The magnetization curve of the spin-1 Heisenberg double sawtooth chain

Each cell n ∈ ℤ has spins aₙ, bₙ and cₙ of length 1 (ħ = 1), and

H = H₀ − h Sᶻ_total, with H₀ = Σₙ [aₙ·bₙ + aₙ·cₙ + bₙ·aₙ₊₁ + cₙ·aₙ₊₁ + 2 aₙ·aₙ₊₁].

Bound M, the ground state's Sᶻ per cell, for h ≥ 0.

Bounds on energies, M and h are rounded outwards (lower ones down, upper ones up). Widths come from the printed bounds.

Let e(h) be the ground-state energy per cell. At h = 7, the translates of

K = a₁·b₁ + a₁·c₁ + b₁·a₂ + c₁·a₂ + 2 a₁·a₂ − 3.5 aᶻ₁ − 3.5 aᶻ₂ − 7 bᶻ₁ − 7 cᶻ₁

add up to H. The lowest sectors of K begin at −14.861 for total Sᶻ = 1 (16 states), −18 for 2 (10), −17.5 for 3 (4) and −15 for 4 (1). So e(7) ≥ −18.

Below, L ≤ e comes in the same way from clusters of up to seven spins, with optimized weights. These are separate certificates, which are not printed, and L(7) = −17.44 improves on the bound from K. A matrix-product state with ⟨H₀⟩ ≤ ε and magnetization m (both rounded safely) gives e ≤ U = ε − hm, rounded up. Reversing all spins shows that M ≥ 0 for h > 0. A ground state at h is a trial state at h′, so (h′ − h)M ≤ U(h) − L(h′), and the best h′ on each side gives the last column. A cluster certificate proves M = 3 for h > 12.001.

h | ε | m | U | L | proved M
0 | −3.9698 | 0.0001 | −3.9698 | −4.284 | within ±1.72
1 | −3.8594 | 1.5821 | −5.4415 | −5.741 | 1.15 to 1.88
2 | −3.607 | 1.7525 | −7.112 | −7.395 | 1.41 to 2.01
3 | −3.2456 | 1.8973 | −8.9375 | −9.195 | 1.59 to 2.10
4 | −2.9076 | 2 | −10.9076 | −11.125 | 1.75 to 2.16
5 | −2.9076 | 2 | −12.9076 | −13.133 | 1.85 to 2.27
6 | −2.194 | 2.1288 | −14.9668 | −15.225 | 1.92 to 2.38
7 | −1.4258 | 2.247 | −17.1548 | −17.44 | 2.01 to 2.48
8 | −0.5036 | 2.3699 | −19.4628 | −19.764 | 2.11 to 2.61
9 | 0.6098 | 2.5008 | −21.8974 | −22.097 | 2.22 to 2.71
10 | 1.8505 | 2.6315 | −24.4645 | −24.667 | 2.36 to 2.77
11 | 3.1782 | 2.7579 | −27.1587 | −27.334 | 2.53 to 2.85
12 | 6.00001 | 3 | −29.99999 | −30.00001 | 2.66 to 3
13 | 6 | 3 | −33 | −33 | 3

The trial states stay at m ≈ 2 (2/3 of saturation) from h = 4 to 5, but with U − L up to 0.2254 there, M is held only loosely. The trial state at h = 4 has, averaged over n, ⟨aᶻₙ⟩ = 0.015, ⟨bᶻₙ⟩ = 0.993, ⟨cᶻₙ⟩ = 0.993, ⟨aₙ·bₙ⟩ = −0.043, ⟨aₙ·cₙ⟩ = −0.043, ⟨bₙ·aₙ₊₁⟩ = −0.043, ⟨cₙ·aₙ₊₁⟩ = −0.043 and ⟨aₙ·aₙ₊₁⟩ = −1.368.

At h = 5, the rows 3 and 7 give (−9.195 + 12.9076)/2 ≤ M ≤ (−12.9076 + 17.44)/2. That interval depends on the cluster (a run of sites in the order a₁, b₁, c₁, a₂, …) as follows.

best of up to three clusters of each length, by the sum of both L | L(3) | L(7) | M(5) | width, as a part of saturation | time
a₁…a₂ | −10.00001 | −18 | 1.45 to 2.55 | 37% | 0.07 s
a₁…b₂ | −10.00001 | −18.00001 | 1.45 to 2.55 | 37% | 0.1 s
a₁…c₂ | −10.00001 | −18.00001 | 1.45 to 2.55 | 37% | 0.2 s
first table (up to 7 spins) | −9.195 | −17.44 | 1.85 to 2.27 | 14% | 0.7 s

The rounded table can't prove an exactly flat plateau, but it limits how wide one can be. A state of magnetization M has ⟨H₀⟩ ≥ L + hM for every row of the first table. To be a ground state it must lie at or below every trial energy, which is possible only between the fields listed here for chosen values of M.

M | ⟨H₀⟩ ≥ | lowest h | highest h
0 | −4.284 | 0 | (−3.8594 + 4.284)/1.5821 ≤ 0.27
1 | −4.284 | 0 | (−3.8594 + 4.284)/(1.5821 − 1) ≤ 0.73
2 | −3.125 | (−3.125 + 3.607)/(2 − 1.7525) ≥ 1.94 | (−1.4258 + 3.125)/(2.247 − 2) ≤ 6.88